Ranking eight arrangements of Be₂H⁷⁺ at R = 0.8 bohr

Two electrons move in the continuum around fixed charges Z = 4, 4 and 1. In atomic units Ĥ is the sum of h = −∇²/2 − ΣZ/r for each electron and the Coulomb energies among the electrons and among the centres. With R = 0.8, the shapes are:
(a) Be(1), H and Be(2) lie on a line in that order, with spacing R (D∞h)
(b) Be(1), Be(2) and H lie on a line in that order, with spacing R (C∞v)
(c) H, Be(1) and Be(2) lie on a line in that order, with spacings R and 3R/2 (C∞v)
(d) Be(1), H and Be(2) lie on a line in that order, with spacings R and 3R/2 (C∞v)
(e) Be(1), Be(2) and H lie on a line in that order, with spacings R and 3R/2 (C∞v)
(f) H, Be(1) and Be(2) lie on a line in that order, with spacings R and 2R (C∞v)
(g) Be(1), H and Be(2) lie on a line in that order, with spacings R and 2R (C∞v)
(h) Be(1), Be(2) and H lie on a line in that order, with spacings R and 2R (C∞v)
How are their lowest singlets and triplets ordered?

Bounds are rounded outwards (lower ones down, upper ones up). Widths come from the printed bounds.

Each shape's own Coulomb energy, and certified bounds on its lowest one-electron levels, are:

shape | centres' energy | lower bounds on the levels of h
(a) | 2·4/0.8 + 16/1.6 = 20 | 1σg −12.028, 1σu −11.647, 2σg −6.779
(b) | 4/0.8 + 16/0.8 + 4/1.6 = 27.5 | 1σ −15.062, 2σ −12.193, 1π −6.840
(c) | 4/0.8 + 16/1.2 + 4/2 ≈ 20.333 | 1σ −12.751, 2σ −11.666, 3σ −5.935
(d) | 4/0.8 + 4/1.2 + 16/2 ≈ 16.333 | 1σ −11.317, 2σ −10.860, 3σ −6.430
(e) | 16/0.8 + 4/1.2 + 4/2 ≈ 25.333 | 1σ −14.798, 2σ −11.921, 1π −6.665
(f) | 4/0.8 + 16/1.6 + 4/2.4 ≈ 16.667 | 1σ −11.767, 2σ −10.932, 3σ −5.804
(g) | 4/0.8 + 4/1.6 + 16/2.4 ≈ 14.167 | 1σ −10.965, 2σ −10.306, 3σ −5.932
(h) | 16/0.8 + 4/1.6 + 4/2.4 ≈ 24.167 | 1σ −14.654, 2σ −11.770, 1π −6.551

The electrons' repulsion is positive, so filling those levels gives a lower bound, called bare. Bazley's bound restores part of the repulsion, by the Cauchy–Schwarz inequality 1/r₁₂ ≥ (Q r₁₂ Q)⁻¹ on a set Q of orbital pairs. Correlated Gaussians give the upper bound. If that lies below Bazley's bound ρ on the next level of the same symmetry (or a later one, if several are treated together), their residual, weighted by the inverse kinetic energy, gives a third lower bound (Temple and Lehmann). The lowest singlet has no node and so is totally symmetric, while for other spins the lower bounds are taken over every symmetry and Gaussians are tried in the likeliest. The leading configurations' weights are uncertified. Energies below include the centres' own, unrounded. Each enclosure's width is divided by the difference between the table's highest and lowest upper bounds, and braces group overlapping enclosures.

singlet | lowest found | bare | Bazley | best enclosure | width
(a) | ¹Σg⁺ (1σg)² 71% | −4.056 | −3.100 | [−3.0833789, −3.0833394] | 0.00066%
(b) | ¹Σ⁺ (1σ)² 98% | −2.624 | −0.797 | [−0.6827700, −0.6826870] | 0.0014%
(c) | ¹Σ⁺ (1σ)² 73% | −5.169 | −3.678 | [−3.628501, −3.628445] | 0.00094%
(d) | ¹Σ⁺ 1σ 2σ 93% | −6.301 | −5.330 | [−5.323330, −5.323204] | 0.0021%
(e) | ¹Σ⁺ (1σ)² 98% | −4.263 | −2.440 | [−2.3237044, −2.3236429] | 0.0010%
(f) | ¹Σ⁺ 1σ 2σ 85% | −6.868 | −5.447 | [−5.427375, −5.427104] | 0.0045%
(g) | ¹Σ⁺ 1σ 2σ over 99% | −7.764 | −6.678 | [−6.6675226, −6.6674490] | 0.0012%
(h) | ¹Σ⁺ (1σ)² 98% | −5.142 | −3.320 | [−3.2069353, −3.2068751] | 0.0010%

So (g) < (f) < (d) < (c) < (h) < (a) < (e) < (b), with (g) the lowest of these by at least 1.2400740. Of 28 comparisons with the upper bounds, the bare bounds settle 19, Bazley's 28 and the best 28. Without the centres' energy the order is (b) < (e) < (h) < (c) < (a) < (f) < (d) < (g).

triplet | lowest found | bare | Bazley | best enclosure | width
(a) | ³Σu⁺ 1σg 1σu over 99% | −3.675 | −3.003 | [−2.9952569, −2.9952344] | 0.00028%
(b) | ³Σ⁺ 1σ 2σ over 99% | 0.245 | 1.438 | [1.4656397, 1.4656777] | 0.00047%
(c) | ³Σ⁺ 1σ 2σ over 99% | −4.084 | −3.232 | [−3.2219593, −3.2219345] | 0.00030%
(d) | ³Σ⁺ 1σ 2σ over 99% | −5.844 | −5.322 | [−5.3158956, −5.3158745] | 0.00026%
(e) | ³Σ⁺ 1σ 2σ over 99% | −1.386 | −0.186 | [−0.1496786, −0.1496349] | 0.00054%
(f) | ³Σ⁺ 1σ 2σ over 99% | −6.033 | −5.399 | [−5.3870392, −5.3870220] | 0.00021%
(g) | ³Σ⁺ 1σ 2σ over 99% | −7.105 | −6.678 | [−6.6669705, −6.6669579] | 0.00015%
(h) | ³Σ⁺ 1σ 2σ over 99% | −2.258 | −1.055 | [−1.0219433, −1.0219077] | 0.00044%

So (g) < (f) < (d) < (c) < (a) < (h) < (e) < (b), with (g) the lowest of these by at least 1.2799187. Of 28 comparisons with the upper bounds, the bare bounds settle 25, Bazley's 28 and the best 28. Without the centres' energy the order is (b) < (e) < (h) < (c) < (a) < (f) < (d) < (g).